One electron in H₄³⁺, with neighbouring nuclei 0.5 bohr apart

Nuclei of charges 1, 1, 1 and 1 are fixed with the last three 0.5 bohr from the first, along x, −x and y. In atomic units and in the continuum, an electron has h = −∇²/2 − Σ Zₖ/rₖ. Bound its lowest level E.

Final and intermediate bounds are rounded outwards (lower ones down, upper ones up), with their coefficients and those of P rounded in the safe direction. Gaps come from the printed bounds.

1. The united atom. With kinetic shares 1/4, 1/4, 1/4, 1/4, h is an average of atoms of charge 4, so E ≥ −4²/2 = −8.

2. One function on each nucleus. With K = (κ² − ∇²)/2, each 1/rₖ is K/κ on e^(−κrₖ) and at most K/(2κ) on its K-orthogonal complement (Coulomb Sturmians). In K's inner product their normalized overlap is S = (1 + κd)e^(−κd) at distance d. So h's nth level is at least −κ²/2 if Σ Zₖ + λₙ ≤ 2κ, where λₙ is the nth largest eigenvalue of SₖₗZₗ.
At κ = 3.14, S is at most 0.5347 (d = 0.5), 0.3497 (d = 0.5√2) and 0.1792 (d = 1), and λ₁ is at most the largest row sum with the weights 1, 0.76, 0.76, 0.84:
nucleus 1: 1 + 2.36·0.5347 ≤ 2.262
nuclei 2 and 3: 1 + (0.5347 + 0.84·0.3497 + 0.76·0.1792)/0.76 ≤ 2.270
nucleus 4: 1 + (0.5347 + 1.52·0.3497)/0.84 ≤ 2.270
As 4 + 2.270 ≤ 2·3.14, E ≥ −3.14²/2 ≥ −4.930.

3. Sharing between pairs of nuclei. Take a charge 1 from each end of 1–4 and a charge 1 from each end of 2–3, and share the kinetic energy in proportion to charge. That makes h an average of diatomics h′ with charges 2 and 2. Let R be a diatomic's length, and r₁ and r₂ the distances to its ends. Put ξ = (r₁ + r₂)/R, η = (r₂ − r₁)/R, x = η² and ψ = (ξ + c)^σ·e^(−pξ)P(x), with σ = 4R/(2p) − 1. Then h′ψ/ψ + 2p²/R² = (GP/P − f)/(2r₁r₂), where y = 1/(ξ + c),
f = σ[2pc + σ + 1 − 2(p(c² − 1) + cσ)y + (σ − 1)(c² − 1)y²] and GP = (1 − x)(p²P − 2P′ − 4xP″) + 4xP′.
By Barta's inequality, P > 0 and GP ≥ P·max f prove that h′ is at least −2p²/R². P comes from the power series, and a polynomial is nonnegative on [0, 1] if its coefficients' running sums are.
R = 0.5, p = 0.86: σ = 2/1.72 − 1 ≈ 0.16279, and c = 0.9 gives f ≤ 0.442 + 0.006y + 0.026y² ≤ 0.453 for 0 < y ≤ 1/1.9. P = 1 + 0.14x has GP − 0.453P = 0.0066 + 0.140524x − 0.103544x², with running sums 0.0066, 0.147124, 0.04358. So h′ ≥ −2·0.86²/0.5² ≥ −5.917.
R = 1, p = 1.49: σ = 4/2.98 − 1 ≈ 0.34228, and c = 0.9 gives f ≤ 1.378 − 0.017y + 0.043y² ≤ 1.381 for 0 < y ≤ 1/1.9. P = 1 + 0.41x + 0.05x² has GP − 1.381P = 0.0191 − 0.016069x + 0.131714x² − 0.111005x³, with running sums 0.0191, 0.003031, 0.134745, 0.02374. So h′ ≥ −2·1.49²/1² ≥ −4.441.
Hence E ≥ −(1/2)·5.917 − (1/2)·4.441 = −5.179.

4. A trial state. Put (1 + s)e^(−s) at the centre of charge, with s = 3.3r. Its kinetic energy is (3/14)·3.3², and its potential is 3.3·v(s), with v = 1/s − (1/s + 19/14 + 5s/7 + s²/7)e^(−2s).
Charge 1 at distance 0.125: s = 0.4125 and v ≥ 0.62733.
Charge 1 at distance 0.375: s = 1.2375 and v ≥ 0.53304.
Charge 2 at distance 0.5√(17/16): s ≤ 1.7008 and v ≥ 0.46889.
So E ≤ (3/14)·3.3² − 3.3·(0.62733 + 0.53304 + 2·0.46889) ≤ −4.590.

Result: −4.930 ≤ E ≤ −4.590. Relative to the trial state's total binding, 4.590, the gaps are 74.3% (united atom), 7.4% (Sturmians) and 12.8% (pairs of nuclei). A Gaussian basis gives −4.664 (uncertified), 0.266 above the lower bound and 0.074 below the upper. The nuclei repel by 3/0.5 + 2/(0.5√2) + 1 ≥ 9.828, so the total is at least 4.898, above the −1/2 of separated nuclei.

Second case. Nuclei of charges 1, 1, 1 and 1 are fixed with the last three 0.8 bohr from the first, along x, −x and y.

1. The united atom. As in the last case.

2. One function on each nucleus.
At κ = 2.87, S is at most 0.3318 (d = 0.8), 0.1652 (d = 0.8√2) and 0.0567 (d = 1.6), and λ₁ is at most the largest row sum with the weights 1, 0.69, 0.69, 0.78:
nucleus 1: 1 + 2.16·0.3318 ≤ 1.717
nuclei 2 and 3: 1 + (0.3318 + 0.78·0.1652 + 0.69·0.0567)/0.69 ≤ 1.725
nucleus 4: 1 + (0.3318 + 1.38·0.1652)/0.78 ≤ 1.718
As 4 + 1.725 ≤ 2·2.87, E ≥ −2.87²/2 ≥ −4.119.

3. Sharing between pairs of nuclei. Take a charge 1 from each end of 1–4 and a charge 1 from each end of 2–3, and share the kinetic energy in proportion to charge. That makes h an average of diatomics h′ with charges 2 and 2.
R = 0.8, p = 1.25: σ = 3.2/2.5 − 1 = 0.28, and c = 0.9 gives f ≤ 0.989 − 0.008y + 0.039y² ≤ 0.996 for 0 < y ≤ 1/1.9. P = 1 + 0.283x + 0.024x² has GP − 0.996P = 0.0005 + 0.0078195x + 0.0514085x² − 0.0375x³, with running sums 0.0005, 0.0083195, 0.059728, 0.022228. So h′ ≥ −2·1.25²/0.8² ≥ −4.883.
R = 1.6, p = 2.14: σ = 6.4/4.28 − 1 ≈ 0.49533, and c = 0.9 gives f ≤ 2.649 − 0.038y + 0.048y² ≤ 2.649 for 0 < y ≤ 1/1.9. P = 1 + 0.965x + 0.256x² has GP − 2.649P = 0.0006 + 0.001429x + 1.1949196x² − 1.1723776x³, with running sums 0.0006, 0.002029, 1.1969486, 0.024571. So h′ ≥ −2·2.14²/1.6² ≥ −3.578.
Hence E ≥ −(1/2)·4.883 − (1/2)·3.578 ≥ −4.231.

4. A trial state. Put (3 + 3s + s²)e^(−s) at the centre of charge, with s = 3.3r. Its kinetic energy is (3/22)·3.3², and its potential is 3.3·v(s), with v = 1/s − (1/s + 148/99 + 98s/99 + 4s²/11 + 2s³/27 + 2s⁴/297)e^(−2s).
Charge 1 at distance 0.2: s = 0.66 and v ≥ 0.48817.
Charge 1 at distance 0.6: s = 1.98 and v ≥ 0.38945.
Charge 2 at distance 0.8√(17/16): s ≤ 2.7213 and v ≥ 0.32803.
So E ≤ (3/22)·3.3² − 3.3·(0.48817 + 0.38945 + 2·0.32803) ≤ −3.576.

Result: −4.119 ≤ E ≤ −3.576. Relative to the trial state's total binding, 3.576, the gaps are 124% (united atom), 15.2% (Sturmians) and 18.3% (pairs of nuclei). A Gaussian basis gives −3.657 (uncertified). The nuclei repel by 3/0.8 + 2/(0.8√2) + 1/1.6 ≥ 6.142, so the total is at least 2.023, above the −1/2 of separated nuclei.

Third case. Nuclei of charges 1, 1, 1 and 1 are fixed with the last three 1.2 bohr from the first, along x, −x and y.

1. The united atom. As in the last case.

2. One function on each nucleus.
At κ = 2.68, S is at most 0.1692 (d = 1.2), 0.0588 (d = 1.2√2) and 0.0120 (d = 2.4), and λ₁ is at most the largest row sum with the weights 1, 0.64, 0.64, 0.72:
nucleus 1: 1 + 2·0.1692 ≤ 1.339
nuclei 2 and 3: 1 + (0.1692 + 0.72·0.0588 + 0.64·0.0120)/0.64 ≤ 1.343
nucleus 4: 1 + (0.1692 + 1.28·0.0588)/0.72 ≤ 1.340
As 4 + 1.343 ≤ 2·2.68, E ≥ −2.68²/2 ≥ −3.592.

3. Sharing between pairs of nuclei. Take a charge 1 from each end of 1–4 and a charge 1 from each end of 2–3, and share the kinetic energy in proportion to charge. That makes h an average of diatomics h′ with charges 2 and 2.
R = 1.2, p = 1.72: σ = 4.8/3.44 − 1 ≈ 0.39535, and c = 0.9 gives f ≤ 1.776 − 0.022y + 0.046y² ≤ 1.778 for 0 < y ≤ 1/1.9. P = 1 + 0.59x + 0.1x² has GP − 1.778P = 0.0004 + 0.078036x + 0.372584x² − 0.29584x³, with running sums 0.0004, 0.078436, 0.45102, 0.15518. So h′ ≥ −2·1.72²/1.2² ≥ −4.109.
R = 2.4, p = 2.93: σ = 9.6/5.86 − 1 ≈ 0.63823, and c = 0.9 gives f ≤ 4.412 − 0.022y + 0.044y² ≤ 4.413 for 0 < y ≤ 1/1.9. P = 1 + 2.08x + 1.04x² + 0.24x³ has GP − 4.413P = 0.0119 + 0.092652x + 0.082184x² + 2.15296x³ − 2.060376x⁴, with running sums 0.0119, 0.104552, 0.186736, 2.339696, 0.27932. So h′ ≥ −2·2.93²/2.4² ≥ −2.981.
Hence E ≥ −(1/2)·4.109 − (1/2)·2.981 = −3.545.

4. A trial state. Put (3 + 3s + s²)e^(−s) at the centre of charge, with s = 2.7r. Its kinetic energy is (3/22)·2.7², and its potential is 2.7·v(s), with v = 1/s − (1/s + 148/99 + 98s/99 + 4s²/11 + 2s³/27 + 2s⁴/297)e^(−2s).
Charge 1 at distance 0.3: s = 0.81 and v ≥ 0.48014.
Charge 1 at distance 0.9: s = 2.43 and v ≥ 0.35140.
Charge 2 at distance 1.2√(17/16): s ≤ 3.3398 and v ≥ 0.28339.
So E ≤ (3/22)·2.7² − 2.7·(0.48014 + 0.35140 + 2·0.28339) ≤ −2.781.

Result: −3.545 ≤ E ≤ −2.781. Relative to the trial state's total binding, 2.781, the gaps are 188% (united atom), 29.2% (Sturmians) and 27.5% (pairs of nuclei). A Gaussian basis gives −2.867 (uncertified). The nuclei repel by 3/1.2 + 2/(1.2√2) + 1/2.4 ≥ 4.095, so the total is at least 0.55, above the −1/2 of separated nuclei.